Ising model on the honeycomb lattice, with J₁, J₃, W and h

The infinite honeycomb lattice consists of the integer points (x, y) with x − y not divisible by 3, with metric R² = x² + xy + y². Each site has a spin σ = ±1, and H = Σ J σᵢσⱼ + Σ W σᵢσⱼσₖ − Σ h σᵢ, counting each pair once, with couplings labelled by symmetry class. W acts on every image of the triangle (1,0), (2,0), (0,1) (3 per site).

class | R² | example | pairs per site
1 | 1 | (1,0) to (0,1) | 3/2
3 | 4 | (−1,0) to (1,0) | 3/2

Bound the ground-state energy per site, E₀, for (J₁, J₃, W, h) = (4, −1, 1, 10), (4, 2, 1, 26), (4, −1, 1, 8), (3, −1, 1, 1) and (4, −1, 1, 3).

With spatial averages M = ⟨σ⟩, C = ⟨σᵢσⱼ⟩ and T = ⟨σᵢσⱼσₖ⟩, the energy per site is E = (3/2)J₁C₁ + (3/2)J₃C₃ + 3WT − hM. An inequality that holds in every state of a small cluster can be averaged over all the cluster's symmetry images. That makes it a linear constraint on these moments in any configuration, periodic or not. Below, a, b, c, … are the values on a cluster's sites, in order, and brackets give the classes of their pairs. Each step adds a constraint that the last optimum violates, and minimizes E again. The steps were picked from a wider search, with the final certificate known.

For (4, −1, 1, 10), E = −10M + 6C₁ − (3/2)C₃ + 3T. Term by term, E ≥ −41/2 at the moments (M, C₁, C₃, T) = (1, −1, 1, −1).
On the pair a (1,0), b (0,1) [in class 1], L₁ = ⟨(1−a)(1−b)⟩ = 1 − 2M + C₁ ≥ 0. It was −2 at the last optimum; now linear programming gives E ≥ −21/2 at (0, −1, 1, −1).
On the triangle a (1,0), b (2,0), c (0,1), add these lines, whose means follow the arrows:
  b + c → 2M
  ab + ac → 2C₁
  2abc → 2T
Over 2³ states the least sum is −2, so L₂ = 1 + M + C₁ + T ≥ 0. It was −1; now E ≥ −59/6 at (1/3, −1/3, 1, −1).
On the centred triangle a (1,−1), b (1,0), c (2,0), d (0,1), add:
  −b → −M
  abc + abd + bcd → 3T
Over 2⁴ states the least sum is −2, so L₃ = 2 − M + 3T ≥ 0. It was −4/3; now E ≥ −89/10 at (1/5, −3/5, 1, −3/5).
On a (0,2), b (2,0), c (1,0), d (0,1) [bc, cd, da in class 1; ab in 3], one of a = b, b ≠ c, c ≠ d, d ≠ a must fail. Their failure rates obey (1 − C₃)/2 + 3(1 + C₁)/2 ≥ 1, or L₄ = 2 + 3C₁ − C₃ ≥ 0. It was −4/5; now E ≥ −17/2 at (1/3, −1/3, 1, −5/9).
On a (1,0), b (2,0), c (0,1), d (0,2), add:
  −(b + d) − 2(a + c) → −6M
  2(ab + ac + cd) → 6C₁
  −2bd → −2C₃
  −(abc + acd) → −2T
Over 2⁴ states the least sum is −4, so L₅ = 2 − 3M + 3C₁ − C₃ − T ≥ 0. It was −4/9; now E ≥ −8 at (1/2, 0, 1, −1/2).
The certificate is E + 8 = (21/8)L₁ + (11/8)L₃ + (9/8)L₅ + (3/8)(1 − C₃), in which no term is negative. From above, a search of periodic cells suggests σ = −1 only at (0,1), (2,1), with periods (2,2), (−2,4) (8-site 2×2 cell). Per cell 6 of 12 and 0 of 12 pairs are antiparallel, which matches the optimum, so E₀ = −8.
Relative to the ordering energy (a uniformly random configuration’s energy minus this one’s), 8, the gap went 156%, 31%, 23%, 11%, 6.3%, 0, and dropping one constraint reopens it to 27% (L₁), 23% (L₃) or 6.3% (L₅). For general couplings the multipliers are (9h − 15J₁ − 9W)/8 on L₁, (3J₁ + 9W − h)/8 on L₃, (9J₁ + 3W − 3h)/8 on L₅ and (3h − 9J₁ − 12J₃ − 3W)/8 on (1 − C₃). Varying h alone, the proof holds for 9 ≤ h ≤ 13. Below 9 the structure is beaten by σ = −1 only at (0,−1), (5,0), (0,1), (2,1), (1,3), (1,5), with periods (3,3), (−3,6) (18-site 3×3 cell), with moments (1/3, −1/3, 5/9, −5/9).

For (4, 2, 1, 26), E = −26M + 6C₁ + 3C₃ + 3T. With L₁ to L₅, E ≥ −24 at (1, 1, −1, −1/3).
On (−1,0), (1,0) [in class 3], L₆ = ⟨(1−a)(1−b)⟩ = 1 − 2M + C₃ ≥ 0. It was −2; now E ≥ −18 at (1, 1, 1, −1/3).
On the sites of L₂, add:
  −(b + c) → −2M
  −(ab + ac) → −2C₁
  2abc → 2T
Over 2³ states the least sum is −2, so L₇ = 1 − M − C₁ + T ≥ 0. It was −4/3; now E ≥ −29/2 at (1/2, 0, 0, −1/2).
On the regular hexagon a (1,0), b (2,0), c (0,1), d (2,1), e (0,2), f (1,2), add:
  −2(a + b + c + d + e + f) → −12M
  −(ab + ac + bd + ce + df + ef) → −6C₁
  2(af + be + cd) → 6C₃
  2(abc + abd + ace + bdf + cef + def) → 12T
Over 2⁶ states the least sum is −8, so L₈ = 4 − 6M − 3C₁ + 3C₃ + 6T ≥ 0. It was −2; now E ≥ −43/3 at (2/3, 1/3, 1/3, 0).
The certificate is E + 43/3 = (35/4)L₁ + (11/4)L₆ + (5/2)L₇ + (1/12)L₈. Take σ = −1 only at (1,0), with periods (3,0), (0,3) (6-site √3×√3 cell). Per cell 3 of 9 and 3 of 9 pairs are antiparallel, which matches the optimum, so E₀ = −43/3.
Relative to the ordering energy, 43/3, the gap went 67%, 26%, 1.2%, 0, and dropping one constraint reopens it to 16% (L₁), 26% (L₆), 12% (L₇) or 1.2% (L₈). As C₃ = 1/3 − (1/2)L₁ + (1/2)L₆ − L₇ + (1/6)L₈, any configuration within ε of E₀ has 1/3 − (2/5)ε ≤ C₃ ≤ 1/3 + 2ε.

For (4, −1, 1, 8), E = −8M + 6C₁ − (3/2)C₃ + 3T. With L₁ to L₈, E ≥ −73/10 at (1/5, −3/5, 1/5, −3/5).
On a (2,−2), b (0,−1), c (1,−1), d (3,−1), e (1,0), f (2,0), g (−1,1), k (0,1), l (2,1), m (0,2), add:
  a + b + d + g + l + m − 2e → 4M
  3(ac + bc + df + fl + gk + km) + 2(ce + ef + ek) → 24C₁
  −2(af + bk + cd + cg + fm + kl) → −12C₃
  2(ab + dl + gm) + ae + be + de + eg + el + em − 4(ad + bg + lm) → 0, in a further class 2, with R² = 3
  2(abc + dfl + gkm) + ace + bce + def + efl + egk + ekm → 12T
Over 2¹⁰ states the least sum is −20, so L₉ = 5 + M + 6C₁ − 3C₃ + 3T ≥ 0. It was −4/5; now E ≥ −43/6 at (1/3, −1/3, 5/9, −5/9).
The certificate is E + 43/6 = 2L₁ + (7/6)L₃ + L₅ + (1/6)L₉. Take σ = −1 only at (0,−1), (5,0), (0,1), (2,1), (1,3), (1,5), with periods (3,3), (−3,6) (18-site 3×3 cell). Per cell 18 of 27 and 6 of 27 pairs are antiparallel, which matches the optimum, so E₀ = −43/6.
Relative to the ordering energy, 43/6, the gap went 1.9%, 0, and dropping one constraint reopens it to 5.9% (L₁), 6.6% (L₃), 2.7% (L₅) or 1.9% (L₉). For general couplings the multipliers are (6J₁ + 13J₃ + W − h)/2 on L₁, (4W + 2h − 6J₁ − 11J₃)/6 on L₃, (h − 3J₁ − 7J₃ − W)/2 on L₅ and (3J₁ + 4J₃ + W − h)/6 on L₉. Varying h alone, the proof holds for 6 ≤ h ≤ 9. Below 6 the structure is beaten by σ = −1 only where 2x − 5y ≡ 1, 2, 5, 13, 16, 17 mod 24 (16-site cell), with moments (1/4, −1/2, 1/6, −7/12). Above 9 it is beaten by σ = −1 only at (0,1), (2,1), with periods (2,2), (−2,4) (8-site 2×2 cell), with moments (1/2, 0, 1, −1/2).

For (3, −1, 1, 1), E = −M + (9/2)C₁ − (3/2)C₃ + 3T. With L₁ to L₉, E ≥ −23/5 at (1/5, −3/5, −1/15, −3/5).
On the sites of L₅, add:
  bd → C₃
  abc + acd → 2T
Over 2⁴ states the least sum is −1, so L₁₀ = 1 + C₃ + 2T ≥ 0. It was −4/15; now E ≥ −9/2 at (1/4, −1/2, 1/6, −7/12).
The certificate is E + 9/2 = (3/4)L₁ + (1/8)L₃ + (5/8)L₉ + (3/8)L₁₀. Take σ = −1 only where 2x − 5y ≡ 1, 2, 5, 13, 16, 17 mod 24 (16-site cell). Per cell 18 of 24 and 10 of 24 pairs are antiparallel, which matches the optimum, so E₀ = −9/2.
Relative to the ordering energy, 9/2, the gap went 2.2%, 0, and dropping one constraint reopens it to 1.6% (L₁), 1.2% (L₃), 11% (L₉) or 2.2% (L₁₀). The simpler choice of σ = −1 only where 4x − y ≡ 1, 8, 11, 14, 20 mod 21 (14-site √7×√7 cell) has moments (2/7, −3/7, 1/7, −4/7), so the certificate's nonzero term is L₉ = 4/7, and it lies (5/8)·(4/7) = 5/14 above the lower bound.

For (4, −1, 1, 3), E = −3M + 6C₁ − (3/2)C₃ + 3T. With L₁ to L₁₀, E ≥ −81/14 at (1/7, −5/7, −1/7, −3/7).
On a cluster of 13 sites, optimized weights (not listed), checked on all 2¹³ states, give L₁₁ = 37 + 26M + 41C₁ − 10C₃ + 34T ≥ 0. It was −12/7; now E ≥ −173/30 at (1/5, −3/5, 1/45, −23/45).
The certificate is E + 173/30 = (35/18)L₁ + (3/5)L₉ + (37/90)L₁₀ + (1/90)L₁₁. Take σ = −1 only at (0,−4), (0,−1), (−4,0), (4,0), (8,0), (0,1), (2,1), (5,1), (1,3), (1,5), (0,7), (1,8), with periods (3,3), (−6,9) (30-site cell). Per cell 36 of 45 and 22 of 45 pairs are antiparallel, which matches the optimum, so E₀ = −173/30.
Relative to the ordering energy, 173/30, the gap went 0.33%, 0, and dropping one constraint reopens it to 2.8% (L₁), 3.9% (L₉), 0.78% (L₁₀) or 0.33% (L₁₁). As M = 1/5 − (1/6)L₁ − (1/5)L₉ − (4/15)L₁₀ + (1/30)L₁₁, any configuration within ε of E₀ has 1/5 − (24/37)ε ≤ M ≤ 1/5 + 3ε.

The searches whose results were kept took 2 s.